Sharing the field among bonds: the XYZ model in a field on a graph of five sites and six bonds

Each site has a spin ½ with Pauli matrices X, Y, Z, and a string is a product of these. Enclose the lowest eigenvalue E₀ of
  (a) H = −4X₁X₂ − Y₁Y₂ − 3X₁X₃ + Z₁Z₃ − 8X₂X₃ − 2Y₂Y₃ − 4X₂X₄ − Y₂Y₄ − 3X₃X₄ + Z₃Z₄ − 3X₃X₅ + Z₃Z₅ − 4Z₁ − 8Z₂ − 10Z₃ − 4Z₄ − 2Z₅
  (b) H = −2X₁X₂ + Z₁Z₂ − 2X₁X₃ + Z₁Z₃ − 2X₂X₃ − 2Y₂Y₃ + Z₂Z₃ − 2X₂X₄ + Z₂Z₄ − 4X₃X₄ − 2Y₃Y₄ − Z₃Z₄ − 4X₃X₅ − Z₃Z₅ − 6Z₁ − 6Z₂ − 6Z₃ − 4Z₄ − 4Z₅
  (c) H = −3X₁X₂ + Y₁Y₂ − 2X₁X₃ − Y₁Y₃ − Z₁Z₃ − 3X₂X₃ − Y₂Y₃ − 3X₂X₄ − 2X₃X₄ − Y₃Y₄ − 5X₃X₅ − Y₃Y₅ − Z₃Z₅ − Z₁ − 3Z₂ − Z₃ − Z₄ − 6Z₅

Bounds are rounded outwards (lower ones down, upper ones up). Percentages come from the rounded numbers as printed.

(a) Giving each term its own lowest eigenvalue, E₀ ≥ −60. On one bond, ZZ = q = ±1 is conserved, so YY = −qXX and the second Z is q times the first. That leaves two anticommuting strings, so xXX + yYY + zZZ with fields −b and −b′ has the lowest level qz − √((x − qy)² + (b + qb′)²), listed below for q = 1 and then −1. Each site's field may be divided among its bonds so as to raise the total. Split H into the left sides of
  −4X₁X₂ − Y₁Y₂ − 2Z₁ − 2Z₂ ≥ min(−√(3² + 4²), −√(5² + 0²)) = −5
  −3X₁X₃ + Z₁Z₃ − 2Z₁ − 2Z₃ ≥ min(1 − √(3² + 4²), −1 − √(3² + 0²)) = −4
  −8X₂X₃ − 2Y₂Y₃ − 4Z₂ − 4Z₃ ≥ min(−√(6² + 8²), −√(10² + 0²)) = −10
  −4X₂X₄ − Y₂Y₄ − 2Z₂ − 2Z₄ ≥ −5
  −3X₃X₄ + Z₃Z₄ − 2Z₃ − 2Z₄ ≥ −4
  −3X₃X₅ + Z₃Z₅ − 2Z₃ − 2Z₅ ≥ −4
So E₀ ≥ −32.

Both values of q tie on every bond, as these fields are tuned to make a product state exact. With ⟨Z⟩ = 1/2 and ⟨X⟩ = √3/2 on every site, ⟨H⟩ = −25·(3/4) + 3·(1/4) − 28·(1/2) = −32. The bounds meet, so E₀ = −32.

(b) Term by term, E₀ ≥ −52. Split H into the left sides of
  −2X₁X₂ + Z₁Z₂ − 3Z₁ − (3/2)Z₂ ≥ min(1 − √(2² + (9/2)²), −1 − √(2² + (3/2)²)) = 1 − √97/2
  −2X₁X₃ + Z₁Z₃ − 3Z₁ − (3/2)Z₃ ≥ 1 − √97/2
  −2X₂X₃ − 2Y₂Y₃ + Z₂Z₃ − 3Z₂ − 3Z₃ ≥ min(1 − √(0² + 6²), −1 − √(4² + 0²)) = −5
  −2X₂X₄ + Z₂Z₄ − (3/2)Z₂ − 2Z₄ ≥ min(1 − √(2² + (7/2)²), −1 − √(2² + (1/2)²)) = −1 − √17/2
  −4X₃X₄ − 2Y₃Y₄ − Z₃Z₄ − (3/2)Z₃ − 2Z₄ ≥ min(−1 − √(2² + (7/2)²), 1 − √(6² + (1/2)²)) = −1 − √65/2
  −4X₃X₅ − Z₃Z₅ − 4Z₅ ≥ min(−1 − √(4² + 4²), 1 − √(4² + 4²)) = −1 − 4√2
So E₀ ≥ −6 − 4√2 − √17/2 − √65/2 − √97 ≥ −27.5984.

For an upper bound, take these blocks side by side (unnormalized, with Z = 1 on ↑):
  7|↑↑⟩ − 3|↑↓⟩ − 2|↓↑⟩ + |↓↓⟩ on sites 1 and 2, with ⟨X₁⟩ = −34/63, ⟨Z₁⟩ = 53/63, ⟨X₂⟩ = −46/63, ⟨Y₂⟩ = 0, ⟨Z₂⟩ = 43/63, ⟨X₁X₂⟩ = 26/63, ⟨Z₁Z₂⟩ = 37/63
  5|↑↑⟩ − |↑↓⟩ − 2|↓↑⟩ + |↓↓⟩ on sites 3 and 5, with ⟨X₃⟩ = −22/31, ⟨Y₃⟩ = 0, ⟨Z₃⟩ = ⟨Z₃Z₅⟩ = 21/31, ⟨Z₅⟩ = 27/31, ⟨X₃X₅⟩ = 14/31
  2|↑⟩ − |↓⟩ on site 4, with ⟨X₄⟩ = −4/5, ⟨Y₄⟩ = 0, ⟨Z₄⟩ = 3/5
A term's mean is the product of its parts' means in the blocks. This gives ⟨H⟩ = −2·(26/63) + 37/63 − 2·(−34/63)·(−22/31) + (53/63)·(21/31) − 2·(−46/63)·(−22/31) + (43/63)·(21/31) − 2·(−46/63)·(−4/5) + (43/63)·(3/5) − 4·(−22/31)·(−4/5) − (21/31)·(3/5) − 4·(14/31) − 21/31 − 6·(53/63) − 6·(43/63) − 6·(21/31) − 4·(3/5) − 4·(27/31) ≤ −26.0194.

Hence −27.5984 ≤ E₀ ≤ −26.0194, a gap of 6.1% of the trial energy's depth below the spectrum's mean (at 0). Numerically (uncertified) E₀ ≈ −26.4894, so the lower bound has 70% of the slack.

(c) Term by term, E₀ ≥ −37. Split H into the left sides of
  −3X₁X₂ + Y₁Y₂ − (1/2)Z₁ − (1/2)Z₂ ≥ min(−√(4² + 1²), −√(2² + 0²)) = −√17
  −2X₁X₃ − Y₁Y₃ − Z₁Z₃ − (1/2)Z₁ ≥ min(−1 − √(1² + (1/2)²), 1 − √(3² + (1/2)²)) = −1 − √5/2
  −3X₂X₃ − Y₂Y₃ − (3/2)Z₂ − Z₃ ≥ min(−√(2² + (5/2)²), −√(4² + (1/2)²)) = −√65/2
  −3X₂X₄ − Z₂ ≥ min(−√(3² + 1²), −√(3² + 1²)) = −√10
  −2X₃X₄ − Y₃Y₄ − (1/2)Z₃ − Z₄ ≥ min(−√(1² + (3/2)²), −√(3² + (1/2)²)) = −√37/2
  −5X₃X₅ − Y₃Y₅ − Z₃Z₅ + (1/2)Z₃ − 6Z₅ ≥ min(−1 − √(4² + (11/2)²), 1 − √(6² + (13/2)²)) = 1 − √313/2
So E₀ ≥ −√5/2 − √10 − √17 − √37/2 − √65/2 − √313/2 ≥ −24.3219.

For an upper bound, take these blocks side by side:
  3|↑↑⟩ + 2|↑↓⟩ + 2|↓↑⟩ + 2|↓↓⟩ on sites 1 and 2, with ⟨X₁⟩ = ⟨X₂⟩ = ⟨X₁X₂⟩ = 20/21, ⟨Y₁⟩ = ⟨Y₂⟩ = 0, ⟨Z₁⟩ = ⟨Z₂⟩ = 5/21, ⟨Y₁Y₂⟩ = −4/21
  6|↑↑⟩ + 2|↑↓⟩ + 5|↓↑⟩ + 2|↓↓⟩ on sites 3 and 5, with ⟨X₃⟩ = 68/69, ⟨Y₃⟩ = 0, ⟨Z₃⟩ = ⟨Z₃Z₅⟩ = 11/69, ⟨Z₅⟩ = 53/69, ⟨X₃X₅⟩ = 44/69, ⟨Y₃Y₅⟩ = −4/69
  5|↑⟩ + 4|↓⟩ on site 4, with ⟨X₄⟩ = 40/41, ⟨Y₄⟩ = 0, ⟨Z₄⟩ = 9/41
This gives ⟨H⟩ = −3·(20/21) − 4/21 − 2·(20/21)·(68/69) − (5/21)·(11/69) − 3·(20/21)·(68/69) − 3·(20/21)·(40/41) − 2·(68/69)·(40/41) − 5·(44/69) + 4/69 − 11/69 − 5/21 − 3·(5/21) − 11/69 − 9/41 − 6·(53/69) ≤ −21.7187.

Hence −24.3219 ≤ E₀ ≤ −21.7187, a gap of 12% of the trial energy's depth below the spectrum's mean (at 0). Numerically E₀ ≈ −21.9723, so the lower bound has 90% of the slack.